Testing a trial state with one node for a Hulthén potential with exponential terms

A particle in three dimensions has H = −∇² + V with V = −10/(e^r − 1) − 4e^(−r) − 10e^(−2r) (ħ²/2m = 1). E₀ < E₁ < … are its levels among s states. On u = rψ, with u(0) = 0, H acts as −u″ + Vu. Put z = 1 − e^(−r) ∈ (0, 1), so that z′ = 1 − z and V = −10/z − 4 + 24z − 10z². The state u = (z − 1/6)φ with φ = z e^(−5r) has as many nodes as the eigenfunction of E₁, and mean energy C. Prove or refute the claim E₁ ≤ C.

Bounds are rounded outwards (lower ones down, upper ones up), and C is rounded towards E₁. Gaps and percentages come from the rounded numbers as printed.

The variational principle covers the trial state only if it is orthogonal to the exact lowest state. Here u′/φ = −1/(6z) + 3 − 7z. Averaging over the normalized φ², ⟨zⁿ⁺¹⟩/⟨zⁿ⟩ = (n + 3)/(n + 13), so ⟨1/z²⟩ = 66, ⟨1/z⟩ = 6, ⟨z⟩ = 3/13, ⟨z²⟩ = 6/91, ⟨z³⟩ = 2/91 and ⟨z⁴⟩ = 3/364. Then
  norm = ⟨1/36 − z/3 + z²⟩ = 1/36 − 1/13 + 6/91 = 55/3276
  kinetic = ⟨1/(36z²) − 1/z + 34/3 − 42z + 49z²⟩ = 11/6 − 6 + 34/3 − 126/13 + 42/13 = 55/78
  potential = ⟨−5/(18z) + 29/9 − 8z − 221z²/18 + 82z³/3 − 10z⁴⟩ = −5/3 + 29/9 − 24/13 − 17/21 + 164/273 − 15/182 = −953/1638
so C = (55/78 − 953/1638)/(55/3276) = 404/55 > 7.34.

The Hulthén potential V₀ = −13/z has levels eₙ = −(13 + (n + 1)²)²/(2n + 2)² while (n + 1)² < 13, and a continuum from −13. Since
  z(V − V₀ − 57/5) = 3 − 77z/5 + 24z² − 10z³ = (z − 9/20)²(355/24 − 10z) + (5/24)(z − 3/20)² ≥ 0
min–max gives E₁ ≥ −289/16 + 57/5 = −533/80.

A second Ritz value is always an upper bound. Take φ = z e^(−2r) and the orthogonal χ = (z − 3/7)φ. Matrix elements are taken as (g, Hh) = ∫(g′h′ + Vgh). Averaging over the normalized φ², ⟨zⁿ⁺¹⟩/⟨zⁿ⟩ = (n + 3)/(n + 7), so ⟨1/z²⟩ = 15, ⟨1/z⟩ = 3, ⟨z⟩ = 3/7, ⟨z²⟩ = 3/14, ⟨z³⟩ = 5/42 and ⟨z⁴⟩ = 1/14. Then
  (φ, Hφ) = ⟨1/z² − 16/z + 5 + 24z − 10z²⟩ = 15 − 48 + 5 + 72/7 − 15/7 = −139/7
  (φ, Hχ) = ⟨−3/(7z²) + 62/(7z) − 155/7 − 16z/7 + 198z²/7 − 10z³⟩ = −45/7 + 186/7 − 155/7 − 48/49 + 297/49 − 25/21 = 278/147
  (χ, Hχ) = ⟨9/(49z²) − 228/(49z) + 1081/49 − 1394z/49 − 510z²/49 + 228z³/7 − 10z⁴⟩ = 135/49 − 684/49 + 1081/49 − 4182/343 − 765/343 + 190/49 − 5/7 = −138/343
  ‖χ‖² = ⟨9/49 − 6z/7 + z²⟩ = 9/49 − 18/49 + 3/14 = 3/98
The Ritz values solve (E + 139/7)(E + 92/7) = 154568/1323, so E₀ ≤ −33/2 − √((47/14)² + 154568/1323) < −27.81 and E₁ ≤ −33/2 + √((47/14)² + 154568/1323) = √41505/18 − 33/2 < −5.18. That is less than C, so the claim is true here.

So −6.67 ≤ E₁ ≤ −5.18, a gap of 6.2% of the spacing E₁ − E₀ (23.9). Numerically (uncertified) E₁ ≈ −5.234. On the same scale the lower bound misses it by 6.0%, and the upper by 0.23%.